Certifying the spin gap of an eight-site piece of the triangular lattice in the extended Hubbard model

The sites, with one orbital each, lie on a triangular grid:

 1   2   3
   4   5
 6   7   8

The 13 nearest-neighbour bonds are 1–2–3, 4–5, 6–7–8, 1–4, 2–4, 2–5, 3–5, 4–6, 4–7, 5–7 and 5–8. The Hamiltonian is H = −t Σ hᵢⱼ + U Σ nᵢ↑nᵢ↓ + V Σ (nᵢ − 1)(nⱼ − 1), where hᵢⱼ = Σσ (c†ᵢσ cⱼσ + h.c.) hops along a bond. Here t = 1, U = 1 and V = 0.5 on the bonds, so energies are in units of t.

For seven electrons in this finite lattice model, E(S) is the lowest energy with total spin S. Which spin lies lowest, and by how much?

Bounds are rounded outwards (lower ones down, upper ones up, after a tiny safety margin that can shift even round values). Gaps and percentages come from the rounded numbers.

The one-electron levels are −3.646, −1.414, −1, 0, 1, 1.414, 1.646 and 2, so seven free electrons leave an open shell, with one in the orbital at 0. That level is spanned by |1⟩ − |3⟩ − |6⟩ + |8⟩.

S | multiplets | free electrons | E(S) ≤ (numerical eigenvector)
1/2 | 2,352 | −12.12 | −11.345
3/2 | 1,344 | −10.12 | −9.466
5/2 | 216 | −7.29 | −6.823
7/2 | 8 | −2.00 | −1.999

The trial states suggest Δ = E(3/2) − E(1/2) ≈ 1.879, but a positive lower bound on Δ needs a lower bound on E(3/2) above −11.345. We minimize ⟨H⟩ over moments for which ⟨A†B⟩ is a positive semidefinite matrix, and verify the dual solution in interval arithmetic. The sector enters as ⟨A†Z⟩ = 0 for Z = Σnᵢ − 7 and the total Sᶻ − S and S⁺, which annihilate a multiplet's top state. Moments are averaged over the four permutations of the sites that preserve H. Rung 0 draws A and B from 1, cᵢσ, nᵢ, nᵢ↑nᵢ↓, cᵢ↑cᵢ↓ and the spins Sᵢ, and each later rung adds a family, all together with adjoints, spin-rotated images and i ↔ j.

rung | added | moments | seconds | E(1/2) ≥ | E(3/2) ≥ | Δ ≥ | Δ ≤
0 | – | 124 and 124 | 0.09 | −12.384 | −10.386 | 0.959 | 2.918
1 | nᵢ↓cᵢ↑ on the 8 sites | 174 and 174 | 0.1 | −12.132 | −10.213 | 1.132 | 2.666
2 | c†c and cc on all 28 pairs (the D, Q and G conditions) | 954 and 954 | 4.8 | −11.359 | −9.473 | 1.872 | 1.893
3 | Sᶻᵢcⱼ↑ + S⁻ᵢcⱼ↓ on the 13 bonds | 1175 and 1175 | 6.9 | −11.359 | −9.473 | 1.872 | 1.893
4 | nᵢcⱼ↑ on the 13 bonds | 1571 and 1571 | 9.5 | −11.357 | −9.472 | 1.873 | 1.891

Rung 0 is the first to prove Δ > 0, and the last bracket is 0.96% as wide as the expected gap. For the other spins, rung 0 without the condition on S⁺ gives E(S) ≥ −7.547 for all S ≥ 5/2. So the ground state is a doublet, and these bounds put every other spin at least 1.873 higher. Here the sectors are small enough for verified Cholesky factorizations of H − E. With the numerical eigenvectors they give −11.3453 ≤ E(1/2) ≤ −11.3452 and −9.4668 ≤ E(3/2) ≤ −9.4667, so 1.8784 ≤ Δ ≤ 1.8786. The differences of each rung's two lower bounds, 1.919, 1.886, 1.886 and 1.885 from rung 1 on, are only estimates. At rung 4, a rotation-invariant mixture with only ⟨S²⟩ ≥ 15/4 has 695 moments and gives E(3/2) ≥ −9.701, a loss of 0.229. Keeping Sᶻ = 3/2 but dropping the condition on S⁺ gives −9.472, with no loss at these digits.

Some uncertified moments at rung 4, beside the symmetry-averaged trial states', are:

moment | S = 1/2, optimum | S = 1/2, trial | S = 3/2, optimum | S = 3/2, trial
⟨Sᶻ₁⟩ | 0.137 | 0.136 | 0.295 | 0.296
⟨Sᶻ₂⟩ | −0.012 | −0.011 | −0.025 | −0.025
⟨Sᶻ₄⟩ | −0.011 | −0.011 | 0.184 | 0.184
⟨h₁₂⟩ | 1.075 | 1.076 | 1.121 | 1.122
⟨h₁₄⟩ | 1.135 | 1.137 | 0.445 | 0.445
⟨h₂₄⟩ | 0.754 | 0.755 | 0.698 | 0.699
⟨h₄₅⟩ | 0.173 | 0.172 | 0.975 | 0.976
electrons per orbital at −1.414 | 1.988 | 1.990 | 1.984 | 1.986
electrons per orbital at −1.000 | 1.984 | 1.985 | 1.004 | 1.003
electrons per orbital at 0.000 | 1.001 | 1.000 | 1.000 | 1.000
electrons per orbital at 1.000 | 0.008 | 0.006 | 0.980 | 0.980
electrons per orbital at 1.414 | 0.008 | 0.007 | 0.011 | 0.010

For other values of V the first rungs give these lower bounds on Δ.

V | E(1/2) ≤ | E(3/2) ≤ | difference | rung 1 | rung 2 | rung 3 | rung 4
0 | −10.745 | −9.060 | 1.685 | 1.535 | 1.674 | 1.676 | 1.678
0.125 | −10.883 | −9.153 | 1.730 | 1.449 | 1.720 | 1.721 | 1.723
0.25 | −11.029 | −9.252 | 1.777 | 1.356 | 1.768 | 1.769 | 1.771
1 | −12.086 | −9.995 | 2.091 | 0.478 | 2.070 | 2.070 | 2.072